Bounds on ground-state correlations in the spinless t–V model on the simple cubic lattice at n = 1/2

Spinless fermions move on an infinite three-dimensional lattice. The bond vectors, in the lattice basis, are (1,0,0), (0,1,0), (0,0,1). Each site has six bonds.

  H = Σ_bonds [−t T_ij + V q_i q_j],

with T_ij = c†_i c_j + h.c. and q_i = n_i − ½. Here t = 1 and V = 6. There are n = 1/2 fermions per site, and e is the ground-state energy per site. What can be proved about ⟨q(000) q(001)⟩ and ⟨T(000,001)⟩ and about other local means, in any ground state averaged over the translations and point symmetries of H? Sites are named by position, so 100 is the site at (1,0,0).

Bounds and proved ranges are rounded outwards (lower ends down, upper ends up), and a tiny safety margin can shift even round values. Percentages and ratios come from the printed numbers.

Averaging also over the particle–hole symmetry changes none of the means bounded here. The state's expectation values (moments) have the given density, and obey four more kinds of constraint. Minimizing and maximizing a mean over all symmetric moments that do so is a semidefinite program, whose dual certifies the range.

Positivity: ⟨O†O⟩ ≥ 0 for every O on one bond, and for all linear combinations of the following. Operators are taken from windows: those of radius 0 to 3, counted in bonds, around the site 000 hold 1, 7, 25 and 63 sites. The largest supplies c_i. That of radius 2 supplies n_i; c†_i c_j; c_i c_j; q_i c_j. Here a pair i, j is a bond. Adjoints are included. Positivity is also imposed for all O on the sites 000 001 010 011 100 101 110. These involve 191 moments and give e ≥ −4.6121.

Energy: a ground state lies below every trial state. Uncorrelated sites, filled at random, have energy 0. A Hartree–Fock state in a doubled cell (densities that differ by up to 0.99 on equivalent sites) gives e ≤ −4.5985. Separate rods holding 13/18 of the bonds, in matrix-product states of bond dimension 50, give e ≤ −3.3562. So the moments' energy is held below −4.5985.

Stationarity: ⟨[H, O]⟩ = 0 for every number-conserving O. A search among O of low degree gave no independent equations with no new moments.

Stability: the state is a ground state of H − μN for some chemical potential μ, so ⟨O†[H − μN, O]⟩ ≥ 0. This is imposed for linear combinations of one-site operators from the window of radius 2. Particle–hole symmetry allows μ = 0, so they may add or remove particles. For Hermitian O it is the sum rule ⟨[O, [H, O]]⟩ ≥ 0:
  O = q(000) gives 6⟨T(000,001)⟩ ≥ 0.

The table has the proved ranges as constraints are added, and then as some are weakened again.
constraints | ⟨q(000) q(001)⟩ | ⟨T(000,001)⟩ | seconds
single bonds and energy | −0.2500 to −0.1291 | 0.032 to 1.000 | <0.1
positivity and energy | −0.2474 to −0.2389 | 0.048 to 0.100 | 3
+ stationarity | −0.2474 to −0.2389 | 0.048 to 0.100 | 3
+ stability | −0.2474 to −0.2389 | 0.048 to 0.100 | 3
no energy ceiling | −0.2500 to −0.0163 | −0.001 to 0.356 | 2
no energy ceiling and no stability | −0.2500 to 0.2500 | −0.356 to 0.356 | 1
For ⟨q(000) q(001)⟩, stationarity leaves the range as it is. With no ceiling it is 27 times as wide, and there stability cuts 53% of the range. For ⟨T(000,001)⟩, stationarity leaves the range as it is. With no ceiling it is 6.9 times as wide, and there stability cuts 50% of the range.

With all constraints, the proved ranges are these, beside uncertified values.
mean | bonds apart | proved range | best trial state
⟨T(000,001)⟩ | 1 | 0.048 to 0.100 | 0.065
⟨q(000) q(001)⟩ | 1 | −0.2474 to −0.2389 | −0.2446
⟨q(000) q(011)⟩ | 2 | 0.236 to 0.247 | 0.244
⟨q(000) q(200)⟩ | 2 | 0.235 to 0.247 | 0.244

The energy itself is known to 0.30% of the 4.5985 gained over the uncorrelated sites: −4.6121 ≤ e ≤ −4.5985.